A wire network of eight cells at flux 1/2 per square

· · · 1 · ·
· · · 2 2 ·
3 · · 4 4 4
5 6 4 4 7 8
· 4 4 · · ·

Equal digits mark the unit squares of one cell, and thin wires follow the cells' outlines. With f = 1/2 flux quanta per square, bound the lowest eigenvalue λ of (−i d/ds − a)², where a is the vector potential along a wire and junctions are Kirchhoff. In a superconductor, λ sets the Little–Parks shift of Tc.

Bounds are rounded outwards (lower ones down, upper ones up). Percentages come from the printed bounds.

From the picture's lower left corner, the junctions are at A(3, 4), B(4, 4), C(3, 3), D(5, 3), E(0, 2), F(1, 2), G(2, 2), H(5, 2), I(6, 2), J(1, 1), K(4, 1), L(5, 1). A ring of length P whose flux is δ from an integer costs at least (2πδ/P)². Share out each wire's kinetic energy among rings:

cells enclosed | wires | P | flux | level | share | share×level ≥
1 | AB AB′ | 4 | 1/2 | π²/16 | 1/4 | 0.1542
4 | CD CG DI GJ HI HK JK | 16 | 7/2 | π²/256 | 1/2 | 0.0192
5 | EF EJ FJ | 4 | 1/2 | π²/16 | 1/4 | 0.1542
7 | HK HL KL | 4 | 1/2 | π²/16 | 1/4 | 0.1542
8 | HI HL IL | 4 | 1/2 | π²/16 | 1/4 | 0.1542
1, 2 | AB′ AC BD CD | 8 | 3/2 | π²/64 | 1/4 | 0.0385
3, 5, 6 | EF′ EJ FG GJ | 8 | 3/2 | π²/64 | 1/4 | 0.0385
4, 7, 8 | CD CG DI GJ IL JK KL | 16 | 9/2 | π²/256 | 1/4 | 0.0096
2, 4, 6, 7 | AB AC BD CG DI FG FJ HI HL JK KL | 18 | 11/2 | π²/324 | 1/4 | 0.0076

No wire's shares may exceed 1 in all, and each wire collects share×level from every ring through it. The phase θ is for later.

wire | cells beside it | ℓ | θ = 2πf∫x dy | share used | cost per probability
AB | 1, 2 | 1 | 0 | 1/2 | 0.1542 + 0.0076 = 0.1618
AB′ | 1 | 3 | −π | 1/2 | 0.1542 + 0.0385 = 0.1927
AC | 2 | 1 | −3π | 1/2 | 0.0385 + 0.0076 = 0.0461
BD | 2 | 2 | −5π | 1/2 | 0.0385 + 0.0076 = 0.0461
CD | 2, 4 | 2 | 0 | 1 | 0.0192 + 0.0385 + 0.0096 = 0.0673
CG | 4 | 2 | −3π | 1 | 0.0192 + 0.0096 + 0.0076 = 0.0364
DI | 4 | 2 | −6π | 1 | 0.0192 + 0.0096 + 0.0076 = 0.0364
EF | 3, 5 | 1 | 0 | 1/4 | 0.1542
EF′ | 3 | 3 | −π | 1/4 | 0.0385
EJ | 5 | 2 | 0 | 1/2 | 0.1542 + 0.0385 = 0.1927
FG | 6 | 1 | 0 | 1/2 | 0.0385 + 0.0076 = 0.0461
FJ | 5, 6 | 1 | −π | 1/2 | 0.1542 + 0.0076 = 0.1618
GJ | 4, 6 | 2 | −2π | 1 | 0.0192 + 0.0385 + 0.0096 = 0.0673
HI | 4, 8 | 1 | 0 | 1 | 0.0192 + 0.1542 + 0.0076 = 0.1810
HK | 4, 7 | 2 | −4π | 3/4 | 0.0192 + 0.1542 = 0.1734
HL | 7, 8 | 1 | −5π | 3/4 | 0.1542 + 0.1542 + 0.0076 = 0.3160
IL | 8 | 2 | −6π | 1/2 | 0.1542 + 0.0096 = 0.1638
JK | 4 | 5 | 2π | 1 | 0.0192 + 0.0096 + 0.0076 = 0.0364
KL | 7 | 1 | 0 | 3/4 | 0.1542 + 0.0096 + 0.0076 = 0.1714

The cheapest wire bounds the whole, so λ ≥ 0.0364, set by CG, DI and JK. From above, London's trial state has constant modulus. If its phase winds (0, 1, 0, 4, 1, 0, 0, 1) times around the cells, its loop currents 2πj obey Kirchhoff's equations, with lengths as resistances and winding − flux as the source:

4j₁ − j₂ = −1/2
−j₁ + 6j₂ − 2j₄ = 1 − 1
4j₃ − j₅ = −1/2
−2j₂ + 16j₄ − 2j₆ − 2j₇ − j₈ = 4 − 7/2
−j₃ + 4j₅ − j₆ = 1 − 1/2
−2j₄ − j₅ + 4j₆ = −1/2
−2j₄ + 4j₇ − j₈ = −1/2
−j₄ − j₇ + 4j₈ = 1 − 1/2

Thus j ≈ (−0.1295, −0.0178, −0.1067, 0.0113, 0.0730, −0.1011, −0.0932, 0.1045), and Σj×(right side) ≈ 0.3097. Times 4π², over the total length 35, this gives λ ≤ 0.3494. The windings (0, 1, 1, 3, 0, 1, 1, 0) give the next-lowest value, 0.3522.

Solving on each wire gives an exact count. The levels below k² number Σ⌊kℓ/π⌋ plus the negative pivots of the Hermitian matrix with diagonal Σ cot kℓ and off-diagonals −Σexp(iθ)/sin kℓ.

Here every kℓ is below π, so only the pivots count.

k | pivots, A to L | count
0.4215 | 4.78, 3.03, 2.59, 1.02, 3.44, 6.44, 1.68, 5.35, 0.402, 1.69, 1.09, 0.037 | 0
0.4216 | 4.78, 3.03, 2.59, 1.02, 3.44, 6.44, 1.68, 5.35, 0.397, 1.68, 1.08, −0.015 | 1

The count gives 0.177662 ≤ λ ≤ 0.177747. The rings reach 20% of that upper bound, and London's exceeds it by 97%.

The three methods at this and other fields:

flux f | rings' bound, best shares | λ | London's bound | windings
1/20 | 0.0118 | 0.0266 to 0.0267 | 0.0285 | (0, 0, 0, 0, 0, 0, 0, 0)
1/10 | 0.0158 | 0.0323 to 0.0324 | 0.0334 | (0, 0, 0, 1, 0, 0, 0, 0)
1/5 | 0.0240 | 0.113 to 0.114 | 0.134 | (0, 0, 0, 2, 0, 0, 0, 0)
3/10 | 0.0240 | 0.176 to 0.177 | 0.253 | (0, 1, 0, 3, 0, 0, 0, 0)
2/5 | 0.0228 | 0.170 to 0.171 | 0.310 | (0, 1, 0, 3, 1, 0, 0, 1)
1/2 | 0.0369 | 0.177662 to 0.177747 | 0.350 | (0, 1, 0, 4, 1, 0, 0, 1)